Ising model on the pyrochlore lattice, with J₁, J₃ and J₄

The infinite pyrochlore lattice has sites (0,0,0), (1,1,0), (1,0,1), (0,1,1), repeated with periods (2,2,0), (2,0,2) and (0,2,2), with metric R² = x² + y² + z². Each site has a spin σ = ±1, and H = Σ J σᵢσⱼ, counting each pair once, with couplings labelled by symmetry class.

class | R² | example | pairs per site
1 | 2 | (0,0,0) to (1,1,0) | 3
3 | 8 | (0,0,0) to (−2,2,0), no site at its midpoint | 3
4 | 10 | (0,0,0) to (−3,1,0) | 6

Bound the ground-state energy per site, E₀, for (J₁, J₃, J₄) = (−2, 1, 1), (2, 1, −1), (4, 2, 1), (2, −1, 1), (2, −1, −1) and (−8, 7, −1).

With spatial averages C = ⟨σᵢσⱼ⟩, the energy per site is E = 3J₁C₁ + 3J₃C₃ + 6J₄C₄. An inequality that holds in every state of a small cluster can be averaged over all the cluster's symmetry images. That makes it a linear constraint on these moments in any configuration, periodic or not. Below, a, b, c, … are the values on a cluster's sites, in order, and brackets give the classes of their pairs. Each step adds a constraint that the last optimum violates, and minimizes E again. The steps were picked from a wider search, with the final certificate known.

For (−2, 1, 1), E = −6C₁ + 3C₃ + 6C₄. Term by term, E ≥ −15 at the moments (C₁, C₃, C₄) = (1, −1, −1).
On the equilateral triangle a (0,0,0), b (−2,2,0), c (−2,0,2) [all pairs in class 3], ⟨(a+b+c)²⟩ = 3 + 6C₃ ≥ 1, as the sum is odd, so L₁ = 1 + 3C₃ ≥ 0. It was −2 at the last optimum; now linear programming gives E ≥ −13 at (1, −1/3, −1).
On the right triangle a (3,−1,0), b (0,0,0), c (1,1,0) [bc in class 1; ac in 3; ab in 4], (a+b−c)² ≥ 1 gives L₂ = 1 − C₁ − C₃ + C₄ ≥ 0. It was −2/3; now E ≥ −9 at (1, −1/3, −1/3).
On the tetrahedron a (2,−1,1), b (1,0,1), c (0,0,0), d (−1,−1,0) [ab, bc, cd in 1; da in 4], one of a = b, b = c, c = d, d ≠ a must fail. Their failure rates obey 3(1 − C₁)/2 + (1 + C₄)/2 ≥ 1, or L₃ = 2 − 3C₁ + C₄ ≥ 0. It was −4/3, but (1/3, −1/3, −1) still reaches −9.
On the tetrahedron a (0,1,1), b (0,0,0), c (3,−1,0), d (3,2,1) [ab in 1; bc, cd, da in 4], one of a = b, b ≠ c, c ≠ d, d ≠ a must fail. Their failure rates obey (1 − C₁)/2 + 3(1 + C₄)/2 ≥ 1, or L₄ = 2 − C₁ + 3C₄ ≥ 0. It was −4/3; now E ≥ −7 at (1/2, −1/3, −1/2).
The certificate is E + 7 = L₁ + (3/2)L₃ + (3/2)L₄, in which no term is negative. From above, a search of periodic cells suggests σ = −1 only at (0,0,0), (1,1,0), (2,2,0), (3,3,0), (1,0,1), (0,1,1), (3,2,1), (0,5,1), with periods (2,0,2), (2,4,−2), (−2,4,2) (16-site cell). Per cell 12 of 48, 32 of 48 and 72 of 96 pairs are antiparallel, which matches the optimum, so E₀ = −7.
Relative to the ordering energy (a uniformly random configuration’s energy minus this one’s), 7, the gap went 114%, 86%, 29%, 29%, 0, and dropping one constraint reopens it to 29% (L₁), 29% (L₃) or 29% (L₄). The simpler choice of σ = −1 only where 2x + y ≡ 0, 3 mod 4 (8-site cell) has moments (−1/3, −1/3, −1/3), so the certificate's nonzero terms are L₃ = 8/3 and L₄ = 4/3, and it lies (3/2)·(8/3) + (3/2)·(4/3) = 6 above the lower bound.

For (2, 1, −1), E = 6C₁ + 3C₃ − 6C₄. With L₁ to L₄, E ≥ −13 at (−1, −1/3, 1).
On (0,0,0), (−3,1,0), (0,1,1) [ac in 1; ab, bc in 4], (a−b+c)² ≥ 1 gives L₅ = 1 + C₁ − 2C₄ ≥ 0. It was −2; now E ≥ −7 at (−1, −1/3, 0).
On (0,0,0), (1,1,0), (1,0,1) [all pairs in class 1], (a+b+c)² ≥ 1 gives L₆ = 1 + 3C₁ ≥ 0. It was −2; now E ≥ −5 at (−1/3, −1/3, 1/3).
The certificate is E + 5 = L₁ + 3L₅ + L₆. Take σ = −1 only at (0,0,0), (2,2,0), (1,5,0), (0,1,1), (3,2,1), (1,4,1), (1,3,2), (0,3,3), with periods (2,0,2), (2,4,−2), (−2,4,2) (16-site cell). Per cell 32 of 48, 32 of 48 and 32 of 96 pairs are antiparallel, which matches the optimum, so E₀ = −5.
Relative to the ordering energy, 5, the gap went 160%, 40%, 0, and dropping one constraint reopens it to 40% (L₁), 80% (L₅) or 40% (L₆). For general couplings the multipliers are J₃ on L₁, −3J₄ on L₅ and J₁ + J₄ on L₆. Varying J₃ alone, the proof holds for J₃ ≥ 0.

For (4, 2, 1), E = 12C₁ + 6C₃ + 6C₄. With L₁ to L₆, E ≥ −32/3 at (−1/3, −1/3, −7/9).
On the sites of L₅, (a+b+c)² ≥ 1 gives L₇ = 1 + C₁ + 2C₄ ≥ 0. It was −8/9; now E ≥ −8 at (−1/3, −1/3, −1/3).
The certificate is E + 8 = 2L₁ + 3L₆ + 3L₇. Take σ = −1 only where 2x + y ≡ 0, 3 mod 4 (8-site cell). Per cell 16 of 24, 16 of 24 and 32 of 48 pairs are antiparallel, which matches the optimum, so E₀ = −8.
Relative to the ordering energy, 8, the gap went 33%, 0, and dropping one constraint reopens it to 50% (L₁), 75% (L₆) or 33% (L₇). As C₄ = −1/3 − (1/6)L₆ + (1/2)L₇, any configuration within ε of E₀ has −1/3 − (1/18)ε ≤ C₄ ≤ −1/3 + (1/6)ε.

For (2, −1, 1), E = 6C₁ − 3C₃ + 6C₄. With L₁ to L₇, E ≥ −7 at (−1/3, 1, −1/3).
The certificate is E + 7 = L₆ + 3L₇ + 3(1 − C₃). Take σ = −1 only where x ≡ 0 mod 2 (4-site cell). Per cell 8 of 12, 0 of 12 and 16 of 24 pairs are antiparallel, which matches the optimum, so E₀ = −7.
Relative to the ordering energy, 7, dropping one constraint reopens the gap to 29% (L₆) or 19% (L₇). For general couplings the multipliers are J₁ − J₄ on L₆, 3J₄ on L₇ and −3J₃ on (1 − C₃). Varying J₄ alone, the proof holds for 0 ≤ J₄ ≤ 2.

For (2, −1, −1), E = 6C₁ − 3C₃ − 6C₄. With L₁ to L₇, E ≥ −7 at (−1/3, 1, 1/3).
On the sites of L₂, (b+c−a)² ≥ 1 gives L₈ = 1 + C₁ − C₃ − C₄ ≥ 0. It was −2/3; now E ≥ −5 at (−1/3, 1/3, 1/3).
On a (4,0,0), b (1,1,0), c (2,2,0), d (1,0,1), e (4,1,1) [ae, bc, bd in 1; cd, ce in a further class 2, with R² = 6; ac in 3; ab, ad, be, de in 4], ⟨(b+c+d−a−e)²⟩ = 5 + 6C₁ − 2C₃ − 8C₄ ≥ 1, so L₉ = 2 + 3C₁ − C₃ − 4C₄ ≥ 0. It was −2/3; now E ≥ −13/3 at (−1/3, 5/9, 1/9).
On a (3,0,−1), b (3,−1,0), c (4,0,0), d (1,1,0), e (2,2,0), f (1,0,1), g (3,2,1), k (2,0,2), l (3,1,2) [ab, ac, bc, de, df, eg, fk, gl, kl in 1; ad, ae, bf, bk, cg, cl, dg, dk, ef, el, fl, gk in 2; af, ag, bd, bl, ce, ck, dl, ek, fg in 3; ak, al, be, bg, cd, cf in 4], ⟨(d+e+f+g+k+l−a−b−c)²⟩ = 9 + 18C₁ − 6C₃ − 12C₄ ≥ 1, so L₁₀ = 4 + 9C₁ − 3C₃ − 6C₄ ≥ 0. It was −4/3; now E ≥ −4 at (0, 2/3, 1/3).
On a (3,0,−1), b (2,1,−1), c (3,−1,0), d (4,0,0), e (1,1,0), f (2,2,0), g (2,−1,1), k (1,0,1), l (0,1,1), m (4,1,1), o (3,2,1), p (2,3,1), r (2,0,2), s (3,1,2), t (0,2,2), u (1,3,2), v (2,1,3), w (1,2,3), add these lines, whose means follow the arrows:
  12(ef + ek + fo + kr + os + rs) + 6(ab + cg + dm + lt + pu + vw) + 5(ac + ad + be + bf + cd + el + fp + gk + gr + kl + mo + ms + op + rv + sv + tu + tw + uw) → 198C₁
  −5(ak + ao + ce + cs + df + dr + eu + ft + kw + ow + rt + su) − 6(bg + bm + es + fr + gm + ko + lp + lv + pv) → −114C₃
  −8(ar + as + cf + co + de + dk + ew + fw + ku + ot + ru + st) − 9(br + bs + em + ev + fg + fv + go + km + kp + lo + ls + pr) → −204C₄
Over 2¹⁸ states the least sum is −120, so L₁₁ = 20 + 33C₁ − 19C₃ − 34C₄ ≥ 0. It was −4; now E ≥ −7/2 at (−1/6, 1/6, 1/3).
The certificate is E + 7/2 = (1/4)L₉ + (1/8)L₁₀ + (1/8)L₁₁. Take σ = −1 only at (1,0,−3), (−1,1,−2), (0,2,−2), (1,3,−2), (0,0,0), (1,1,0), (0,4,0), (1,5,0), (0,1,1), (1,4,1), (0,−1,3), (−1,0,3), (1,2,3), (0,3,3), (0,1,5), (0,2,6), with periods (2,−2,0), (4,4,0), (2,2,8) (32-site cell). Per cell 56 of 96, 40 of 96 and 64 of 192 pairs are antiparallel, which matches the optimum, so E₀ = −7/2.
Relative to the ordering energy, 7/2, the gap went 100%, 43%, 24%, 14%, 0, and dropping one constraint reopens it to 1.3% (L₉), 2.0% (L₁₀) or 14% (L₁₁). As C₄ = 1/3 − (1/2)L₉ + (1/6)L₁₀, any configuration within ε of E₀ has 1/3 − 2ε ≤ C₄ ≤ 1/3 + (4/3)ε.

For (−8, 7, −1), E = −24C₁ + 21C₃ − 6C₄. With L₁ to L₁₁, E ≥ −37 at (1, −1/3, 1).
On the sites of L₂, (a−b+c)² ≥ 1 gives L₁₂ = 1 − C₁ + C₃ − C₄ ≥ 0. It was −4/3; now E ≥ −23 at (2/3, −1/3, 0).
On a (2,0,2), b (1,0,1), c (1,1,0), d (2,2,0) [ab, bc, cd in 1; da in 3], one of a = b, b = c, c = d, d ≠ a must fail. Their failure rates obey 3(1 − C₁)/2 + (1 + C₃)/2 ≥ 1, or L₁₃ = 2 − 3C₁ + C₃ ≥ 0. It was −1/3; now E ≥ −21 at (5/9, −1/3, 1/9).
On a (2,2,0), b (1,0,1), c (0,1,1), d (3,2,1), e (2,0,2) [ad, bc, be in 1; ab, ac, ce, de in 2; ae, bd in 3; cd in 4], ⟨(a−b+c−d+e)²⟩ = 5 − 6C₁ + 4C₃ − 2C₄ ≥ 1, so L₁₄ = 2 − 3C₁ + 2C₃ − C₄ ≥ 0. It was −4/9; now E ≥ −55/3 at (5/9, −1/3, −1/3).
On (−1,−1,0), (0,0,0), (1,0,1) [ab, bc in 1; ac in 2], (a−b+c)² ≥ 1 gives 1 − 2C₁ + C₂ ≥ 0. On a (3,−1,0), b (4,0,0), c (1,1,0), d (2,2,0), e (1,0,1), f (2,0,2), g (3,1,2) [ab, cd, ce, ef, fg in 1; ae, af, bg, cf, de, dg, eg in 2; ac, ag, bd, bf, cg, df in 3; ad, bc, be in 4], ⟨(b+d+e+f−a−c−g)²⟩ = 7 − 6C₁ + 12C₃ − 2C₄ − 10C₂ ≥ 1, so 3 − 3C₁ + 6C₃ − C₄ − 5C₂ ≥ 0. Adding these two with weights 5 and 1 cancels C₂ and leaves L₁₅ = 8 − 13C₁ + 6C₃ − C₄ ≥ 0. It was −8/9; now E ≥ −89/5 at (7/15, −1/3, −1/15).
On a cluster of 19 sites, optimized weights (not listed), checked on all 2¹⁹ states, give L₁₆ = 22 − 31C₁ + 25C₃ − 8C₄ ≥ 0. It was −4/15; now E ≥ −1285/73 at (103/219, −1/3, −25/219).
The certificate is E + 1285/73 = (49/73)L₁ + (6/73)L₁₅ + (54/73)L₁₆. Take σ = −1 only where y ≡ 0, 1 mod 4 (8-site cell). Per cell 8 of 24, 16 of 24 and 16 of 48 pairs are antiparallel, and the moments are (1/3, −1/3, 1/3), so −1285/73 ≤ E₀ ≤ −17. The gap, (6/73)·(4/3) + (54/73)·(2/3) = 44/73, comes from L₁₅ = 4/3 and L₁₆ = 2/3. The search did not close it.
Relative to the ordering energy, 17, the gap went 118%, 35%, 24%, 7.8%, 4.7%, 3.5%, and dropping one constraint widens it to 10% (L₁), 3.9% (L₁₅) or 4.7% (L₁₆). The simpler choice of σ = +1 everywhere has moments (1, 1, 1), so the certificate's nonzero terms are L₁ = 4 and L₁₆ = 8, and it lies (49/73)·4 + (54/73)·8 = 628/73 above the lower bound.

The searches whose results were kept took 3 s.